Weighted clusters for the spin-1/2 J–Q model on a bond-depleted simple cubic lattice, J = (1, 1, 1), Q = 5

Spins 1/2 sit on an infinite simple cubic lattice with 1/6 of its bonds removed. Its 3D cell has four sites (A1, A2, B1, B2), and A1(1,0,0) is A1 shifted by (1,0,0) cells. Each cell's ten bonds form three symmetry classes:
class 1, J₁ = 1: A1–A1(1,0,0), A1–A1(0,1,0), A2–A2(1,0,0), A2–A2(0,1,0) (making sheets)
class 2, J₂ = 1: B1–B1(1,0,0), B2–B2(0,1,0) (making chains)
class 3, J₃ = 1: A1–B1, A1–B2, A2–B1, A2–B2(0,0,−1) (making chains)
H = Σ J Sᵢ·Sⱼ − Q Σ R counts each bond once, with Q = 5 and ħ = 1. Each cell has a term R on the rings A1–A1(0,1,0)–B2(0,1,0)–B2, A1–A1(1,0,0)–B1(1,0,0)–B1, A2–A2(0,1,0)–B2(0,1,−1)–B2(0,0,−1) and A2–A2(1,0,0)–B1(1,0,0)–B1. On a ring 1–2–3–4, R = Π₁₂Π₃₄ + Π₁₄Π₂₃, with the singlet projector Πᵢⱼ = 1/4 − Sᵢ·Sⱼ. Bound the ground-state energy per site, e.

Bounds are rounded outwards (lower ones down, upper ones up). Unless stated otherwise, gaps and percentages come from the printed numbers.

Let c₁, c₂, c₃ be the means of ⟨S·S⟩ over each class and r that of ⟨R⟩ over the rings. Then e = c₁ + 0.5 c₂ + c₃ − 5r. One bond has S·S = −3/4, 1/4 at total spin 0, 1, with levels −0.75, 0.25. R lies between 0 and 3/2. Term by term, e ≥ −(5/2) × 0.75 − 7.5 = −9.3750.

Any state bounds e from above. These repeat a unit along the given cell vectors, perhaps with commuting or disjoint gates on top, so that interval arithmetic can evaluate them on the infinite lattice.
optimized unit | repeated by | e ≤
eight unentangled spins | (1,1,0) (1,−1,0) (0,0,1) | −3.125 + 10⁻⁶
one 16-site cluster | (2,0,0) (1,1,−1) (0,2,0) | −4.0754
one 16-site cluster joined by four 4-site gates | (2,0,0) (0,2,0) (0,0,1) | −4.2649

For Anderson's cluster bound, spread one cell's total couplings, 4 for c₁, 2 for c₂, 4 for c₃ and −20 for r, over the matching terms in a cluster, to make an operator W. Averaged over its symmetry copies, ⟨W⟩ = 4e in the ground state, so e ≥ λ/4 for its lowest eigenvalue λ. The weights can be tuned, and other terms added with weights that cancel over equivalent places, since neither changes that average. These are six of 48 clusters tried with tuned weights, each the best trade-off of bound and simplicity in its size range, except V, picked as a weaker contrast:
I, a class-1 bond with four of its ten neighbours: A1, A1(1,0,0), B1, B1(1,0,0), A1(0,1,0), A1(0,−1,0)
II, a class-3 bond with six of its eight neighbours: A1, B1, A2, B2, A1(1,0,0), A1(−1,0,0), B1(1,0,0), B1(−1,0,0)
III, a class-3 bond with its eight neighbours and one further site: A1, B1, A1(−1,0,0), B1(−1,0,0), A1(1,0,0), B1(1,0,0), A2, B2, A1(0,1,0), A1(0,−1,0), A2(−1,0,0)
IV, A1 with its six neighbours and six further sites: A1, B1, B2, A2, A2(0,0,1), A1(1,0,0), A1(−1,0,0), A1(0,1,0), A1(0,−1,0), B1(1,0,0), B1(−1,0,0), B2(0,1,0), B2(0,−1,0)
V, B1 with its four neighbours and eight further sites: B1, A1, A2, B1(1,0,0), B1(−1,0,0), A1(1,0,0), A1(−1,0,0), A2(1,0,0), A2(−1,0,0), A1(0,1,0), A1(0,−1,0), A2(0,1,0), A2(0,−1,0)
VI, a class-3 bond with its eight neighbours and five further sites: A1, B1, A2, B2, A2(0,0,1), A1(1,0,0), A1(−1,0,0), B1(1,0,0), B1(−1,0,0), A1(0,1,0), A1(0,−1,0), A2(1,0,0), A2(−1,0,0), B2(0,1,0), B2(0,−1,0)

The table has certified lower bounds on e, with the number of free weights in brackets. The gap is from a row's best bound to the best trial state's energy, relative to 3.6399, that state's depth below the infinite-temperature energy −0.625.
cluster | sites | bonds by class | equal weights | tuned weights | added pair terms | added four-site terms | gap | seconds
I | 6 | 3+1+2 | −8.4246 | −7.4032 (2) | −7.4032 (3) | none free | 86% | <0.1
II | 8 | 2+2+5 | −7.4721 | −5.6306 (3) | −5.6017 (5) | −5.6017 (8) | 37% | 0.2
III | 11 | 5+2+6 | −6.5983 | −5.1512 (11) | −4.9963 (29) | not run | 20% | 1
IV | 13 | 4+4+8 | −5.9053 | −4.9611 (2) | −4.9217 (4) | −4.9206 (7) | 18% | 1
V | 13 | 8+2+6 | −5.8393 | −5.3158 (2) | −5.2615 (6) | −5.2344 (16) | 27% | 2
VI | 15 | 6+4+10 | −5.7651 | −4.9259 (11) | −4.8561 (32) | not run | 16% | 25
On VI, tuned weights close 56% of the gap from −5.7651 and added pair terms 4.7%. The 11 sites of III beat the 13 of V by 0.2381.

Number the sites of VI from 1 to 15. Each row's terms share its weight evenly.
for | terms | equal weight | mean in a ground state of that W | tuned weight
c₁ | 1–6, 1–7 | 4/3 | −0.203 | 2.92
c₁ | 1–10, 1–11 | 4/3 | −0.219 | 3.33
c₁ | 3–12, 3–13 | 4/3 | −0.337 | −2.25
c₂ | 2–8, 2–9 | 1 | −0.314 | 1.97
c₂ | 4–14, 4–15 | 1 | −0.255 | 0.03
c₃ | 1–2 | 0.4 | −0.139 | 7
c₃ | 1–4 | 0.4 | −0.529 | 5.13
c₃ | 2–3 | 0.4 | −0.480 | 2.38
c₃ | 4–5 | 0.4 | −0.197 | 2.99
c₃ | 6–8, 7–9 | 0.8 | −0.239 | −5.83
c₃ | 8–12, 9–13 | 0.8 | −0.560 | −1.85
c₃ | 10–14, 11–15 | 0.8 | −0.673 | −5.82
r | 1–6–8–2, 7–1–2–9 | −20/3 | 0.561 | −8.66
r | 1–10–14–4, 11–1–4–15 | −20/3 | 1.197 | −8.32
r | 3–12–8–2, 13–3–2–9 | −20/3 | 1.206 | −3.02
Equal weights let r be 0.561 on 1–6–8–2 but 1.206 on the equivalent 3–12–8–2. Tuning gives these two terms the weights −4.3 and −1.5, and both means become 0.829 in a mixture of the tuned W's lowest states. For total Sᶻ = 1/2, 3/2, 5/2, 7/2, 9/2, W's lowest levels are −19.7042, −19.7042, −19.6083, −19.2362, −18.1176, and no other sector goes below the least of them. With these rounded weights, interval Cholesky factorization proves W ≥ −19.7042, so e ≥ −4.9261. The table's −4.9259 comes from a separate certificate, with the weights tuned to seven decimals.

That optimum still tells apart operators that the lattice makes equivalent. Added terms equalize the sets (a), (b) and (c) in turn, each the best of up to four tried, using nine of the 21 further free weights.
set | added terms | mean just before its turn | weight
(a) | S·S on 1–8, 1–9 | 0.179 | 1.02
(a) | S·S on 1–14, 1–15 | 0.178 | 0.18
(a) | S·S on 2–6, 2–7 | 0.180 | −2.34
(a) | S·S on 2–12, 2–13 | 0.154 | −2.68
(a) | S·S on 3–8, 3–9 | 0.219 | 2.1
(a) | S·S on 4–10, 4–11 | 0.201 | 0.05
(a) | S·S on 5–14, 5–15 | 0.227 | 1.67
(b) | S·S on 1–12, 1–13 | −0.131 | 1.45
(b) | S·S on 3–6, 3–7 | −0.154 | −0.81
(b) | S·S on 5–10, 5–11 | −0.171 | −0.64
(c) | S·S on 8–9 | 0.174 | −0.39
(c) | S·S on 14–15 | 0.206 | 0.39
The 15 earlier weights are now 2.46, 4.52, −2.98, 1.48, 0.52, 7.21, 5.82, 2.8, 2.85, −6.51, −2.99, −5.18, −9.14, −7.15, −3.71. With this rounding, W ≥ −19.4478, so e ≥ −4.8620, a gain of 0.0641. With unrounded weights, the three steps bring 88.7%, 7.6% and 3.7% of the gain. The table's −4.8561 comes from a separate certificate, with all 32 free weights tuned to seven decimals.

The best lower bound is the table's entry for VI with added pair terms, whose certificate isn't printed. So −4.8561 ≤ e ≤ −4.2649, which is 1.1399 to 1.7311 below the unentangled state's −3.125. Diagonalizing 20 sites with periods (2,−1,0) (1,2,0) (0,0,1) gives an uncertified −4.5198.
uncertified mean | optimum of cluster VI | best trial state | difference × coefficient in e
c₁ | −0.2372 | −0.2239 | 0.0133
c₂ | −0.2973 | −0.2946 | 0.0014
c₃ | −0.3676 | −0.3553 | 0.0123
r | 0.8205 | 0.7077 | 0.5640
The last column adds up to 0.5910, which differs from cluster VI's gap of 0.5912 owing to rounding.

Retuning cluster IV, without added terms, at other values of Q gives these bounds, beside its uncertified means:
Q | e ≥ | c₁ | c₂ | c₃ | r
2 | −2.4656 | −0.28 | −0.36 | −0.36 | 0.83
3 | −3.2941 | −0.27 | −0.35 | −0.36 | 0.83
4 | −4.1265 | −0.26 | −0.34 | −0.36 | 0.83
6 | −5.7976 | −0.25 | −0.33 | −0.36 | 0.84
7 | −6.6362 | −0.24 | −0.32 | −0.36 | 0.84
9 | −8.3167 | −0.23 | −0.32 | −0.36 | 0.84
Used as a trial state at another Q, the original ground state has energy e + (−r)(Q − 5), which can't be below that row's bound. Since e ≤ −4.2649, Q = 9 gives r ≤ (−8.3167 + 4.2649)/(−4) ≤ 1.013 and Q = 2 gives r ≥ (−2.4656 + 4.2649)/3 ≥ 0.599.